One proton and three neutrons in the 0g9/2 shell with a delta force: bounds on the lowest I = 13, T = 1 level

One proton and three neutrons occupy one j = 9/2 orbit, a finite basis of 20 states, as in the simplest model of ⁸⁴Nb on a ⁸⁰Zr core. In MeV,
H = −2 n₀ − 1.03 n₁ − 0.48 n₂ − 0.45 n₃ − 0.25 n₄ − 0.36 n₅ − 0.15 n₆ − 0.4 n₇ − 0.08 n₈ − 0.73 n₉,
where n_J counts the pairs of angular momentum J = 0, …, 9 (isospin 1 for even J, 0 for odd). The pair energies are those of an attractive contact force, scaled and rounded. Bound E, the lowest of the two levels with total spin I = 13 and isospin T = 1.

Bounds are rounded outwards (lower ones down, upper ones up). Gaps and percentages come from the printed numbers.

⟨H⟩ depends only on the mean n_J ≥ 0, so minimizing it under any conditions that every state obeys bounds E from below. There are 4·3/2 = 6 pairs, so E ≥ 6·(−2) = −12. Written as a sum over pairs, T² fixes Y = n₀ + n₂ + n₄ + n₆ + n₈ at T(T + 1)/2 + 3·4·2/8 = 4. Likewise I² fixes X = 2 n₁ + 6 n₂ + 12 n₃ + 20 n₄ + 30 n₅ + 42 n₆ + 56 n₇ + 72 n₈ + 90 n₉ at I(I + 1) + 4·2·j(j + 1) = 182 + 198 = 380. These sum rules give −4.13, at n₀ = 11/9, n₈ = 25/9 and n₉ = 2.

The square of the rank-k multipole operator (k = 2, …, 9) can't be negative. Recoupled into pairs, it is G_k = 4 + 2 Σ R_k(J) n_J ≥ 0, with R_k(J) = −10(−1)^J{9/2 9/2 J; 9/2 9/2 k} (a 6j symbol). The isovector one (k ≥ 1) is G′_k = 12 + 2 (Σ_(J even) − 3 Σ_(J odd)) R_k(J) n_J ≥ 0. The SO(5) quasi-spin Casimir gives n₀ = [(4 − v)(22 − v)/4 + t(t + 1) − 2]/10 at seniority v and reduced isospin t. State counting allows (v, t) = (4, 1), so n₀ = 0.

Of these 18 inequalities the minimum violates one. Each step imposes the violated one that raises the bound most.
1. Imposing n₀ ≤ 0 gives E ≥ −2.32, at n₂ = 4/3, n₈ = 8/3 and n₉ = 2.
Now all 18 hold. The linear program's multipliers give a certificate, in which no term after the first is negative in this sector. Using Σ n_J = 6,
H = −347/150 + (7/30) n₁ + (207/275) n₃ + (479/3300) n₄ + (807/1100) n₅ + (123/1100) n₆ + (1769/3300) n₇ + (408/275) (−n₀) + (167/220) (Y − 4) + (1/165) (X − 380) ≥ −347/150.
Leaving out one group at a time, the linear program falls to −4.13 without seniority, and can spare the G′_k, the even-rank G_k or the odd-rank G_k.

Trial states in this sector bound E from above. The best I = 13, T = 1 vector in 4 determinants (5 ms), with n_J ≈ 0, 0, 0, 0, 0.80, 0.17, 0.88, 0.28, 2.31, 1.55, gives E ≤ −1.82. (A state of greatest G₂ does as well, to two decimals.) The best vector's excess of 0.50 MeV over −2.32 comes from the certificate's terms (multiplier times value in the unrounded state), led by (1769/3300)·0.283 for n₇ (30%), (807/1100)·0.168 for n₅ (25%), (479/3300)·0.803 for n₄ (23%) and (123/1100)·0.885 for n₆ (20%). The other 2% is rounding.

For O of the form a†a†a† (T1) or a†a†a (T2), the three-body terms of O†O + OO† ≥ 0 cancel, which leaves 49 matrix conditions on the n_J, of size ≤ 10. Step 1 satisfies them all, so they gain nothing.
conditions | E ≥ | gap | time
sum rules | −4.13 | 120% | <1 ms
linear program | −2.32 | 26% | 1 ms
+ T1 | −2.32 | 26% | 20 ms
+ T2 | −2.32 | 26% | 50 ms
Gaps to the upper bound are shares of the 1.92 MeV spread of the pair energies. So −2.32 ≤ E ≤ −1.82 MeV.

Nearby spins have these numbers of levels, two lower bounds and upper bound.
I | levels | linear program | + T1, T2 | E ≤
8 | 6 | −4.43 | −4.33 | −3.76
9 | 6 | −4.04 | −3.97 | −3.40
10 | 4 | −2.74 | −2.71 | −2.15
11 | 4 | −2.62 | −2.59 | −2.06
12 | 2 | −2.48 | −2.46 | −1.83
13 | 2 | −2.32 | −2.32 | −1.82
14 | 1 | −2.15 | −2.13 | −1.63
15 | 1 | −1.97 | −1.88 | −1.74
The lowest T = 1 level lies at or below −3.76. Run on all 15 possible spins, listed or not, the linear program leaves I ≤ 9 for it, the least bound among the rest being −2.74 at I = 10. Adding T1 and T2 excludes no more.